A moment hierarchy for Cr₁₂Ni₈Cu₆ as a deltoidal icositetrahedron

Sites 1, 3, 5, 9, 11, 13, 19, 24 are Ni²⁺ (s = 1); sites 2, 4, 6, 8, 10, 12, 14, 16, 18, 21, 23, 25 are Cr³⁺ (s = 3/2); sites 7, 15, 17, 20, 22, 26 are Cu²⁺ (s = 1/2). H = Σ J Sᵢ·Sⱼ over 48 bonds (model values, cm⁻¹):
J = 12 on the path 1–2–…–6, the path 8–9–…–14, 1–18, 1–25, 3–8, 5–16, 6–11, 9–21, 13–23, 14–19, 16–19, 18–19, 21–24, 23–24, 24–25
J = −10 on the path 14–15–…–18, 2–17, 2–20, 4–7, 4–17, 6–7, 6–15, 7–8, 7–10, 8–20, 10–22, 12–15, 12–22, 14–26, 18–26, 20–21, 20–25, 21–22, 22–23, 23–26, 25–26
It has 7.0×10¹² states and 48 site symmetries. Enclose its ground-state energy E₀.

Bounds are rounded outwards (lower ones down, upper ones up). Gaps and percentages come from the printed bounds.

Luttinger–Tisza. As a matrix, J + diag(μ) ⪰ 0 for μ = 49.3 on {1,3,5,9,11,13,19,24}, 26.5 on {2,4,6,8,10,12,14,16,18,21,23,25} and 89.4 on {7,15,17,20,22,26}. Then H + ½Σ μSᵢ² is a sum of squares, and E₀ ≥ −½Σ μ s(s+1) = −½(8×49.3×2 + 12×26.5×3.75 + 6×89.4×0.75) ≥ −1191.80. With s² instead, unentangled states have ⟨H⟩ ≥ −622.00.

Or split H into solvable pieces and their symmetry images, and add up the minima. S(A) sums the spins on the sites A:
  12 S₁·S(2,18,25) ≥ −12×1×(9/2 + 1) = −66 [8 images]
  −10 S₂·S₁₇ ≥ −10×(3/2)×(1/2) = −7.5 [24 images]
So E₀ ≥ −8×66 − 24×7.5 = −708. Luttinger–Tisza's optimum would make 12 S₁·S(2,18,25) ≈ −99, below its minimum.

Matrix-product states of spin 13 keeping 10, 30, 100 and 300 multiplets (29 s) certify E₀ ≤ −682.11, −686.37, −686.89 and −686.90. From below, minimize ⟨H⟩ over moments that obey ⟨O†O⟩ ≥ 0 for O in a growing span of operators, and two commutator conditions that any ground state meets. Quadratics are Sᵢ·Sⱼ, Sᵢ×Sⱼ and the symmetric traceless tensors SᵢᵃSⱼᵇ (also with i = j). Gaps are relative to the best trial energy, −686.90:
  the identity and the 26 spins, which is Luttinger–Tisza with the best μ (17 moments, <0.1 s): E₀ ≥ −1191.22, gap 73%
  + quadratics on the 48 bonds (139 moments, 0.1 s): E₀ ≥ −697.07, gap 1.5%
  + quadratics on 132 pairs within distance 2 (603 moments, 0.6 s): E₀ ≥ −690.61, gap 0.54%
  + quadratics on all 325 pairs (1272 moments, 9 s): E₀ ≥ −688.78, gap 0.27%
  + ⟨[H, Sᵢ·Sⱼ×Sₖ]⟩ = 0 (1272 moments, 8 s): E₀ ≥ −688.73, gap 0.27%
  + ⟨[O†, [H, O]]⟩ ≥ 0 (1272 moments, 18 s): E₀ ≥ −688.38, gap 0.22%
  + Sᵢ(Sⱼ·Sₖ) and Sᵢ·Sⱼ×Sₖ on connected sites (4032 moments, 57 s): E₀ ≥ −687.09, gap 0.028%
So −26.427 ≤ E₀/26 ≤ −26.419. Entanglement gains at least −622 + 686.9 = 64.9 cm⁻¹, and the enclosure's width, 0.19, is 0.29% of that.

The quadratics gain 502.44 in reaching −688.78. That bound falls to −709.15 (4% of the gain lost) without Sᵢ·Sⱼ, falls to −763.03 (15% of the gain lost) without Sᵢ×Sⱼ and falls to −688.81 (under 1% of the gain lost) without the tensors.

Uncertified mean ⟨Sᵢ·Sⱼ⟩ in the last relaxation (trial state in brackets), for 216 of the 325 pairs:
  distance 1: −1.78 (−1.78) on 24 pairs like 1–2, 0.72 (0.72) on 24 pairs like 2–17
  distance 2: 0.85 (0.85) on 12 pairs like 1–3, −0.48 (−0.48) on 24 pairs like 1–17, 2.14 (2.13) on 24 pairs like 2–4, 2.02 (2.02) on 12 pairs like 2–16, 0.25 (0.25) on 12 pairs like 7–15
  distance 3: −1.27 (−1.27) on 48 pairs like 1–4
  distance 4: 0.76 (0.76) on 12 pairs like 1–5
  distance 5: −1.21 (−1.22) on 24 pairs like 1–6
The pieces' gap of 3.1% arises as the trial state's unrounded correlations give 12 S₁·S(2,18,25) ≈ −64.1 against −66 and −10 S₂·S₁₇ ≈ −7.25 against −7.5.

With ⟨H⟩ at most the trial energy, quadratics and commutators certify that in any ground state ⟨Sᵢ·Sⱼ⟩, averaged over the 24 pairs like 2–17, is in [0.71, 0.73], out of [−1.25, 0.75]. Likewise 178.6 ≤ S(S+1) ≤ 184.1, so the total spin is 13. As no loop is frustrated, Lieb–Mattis agrees.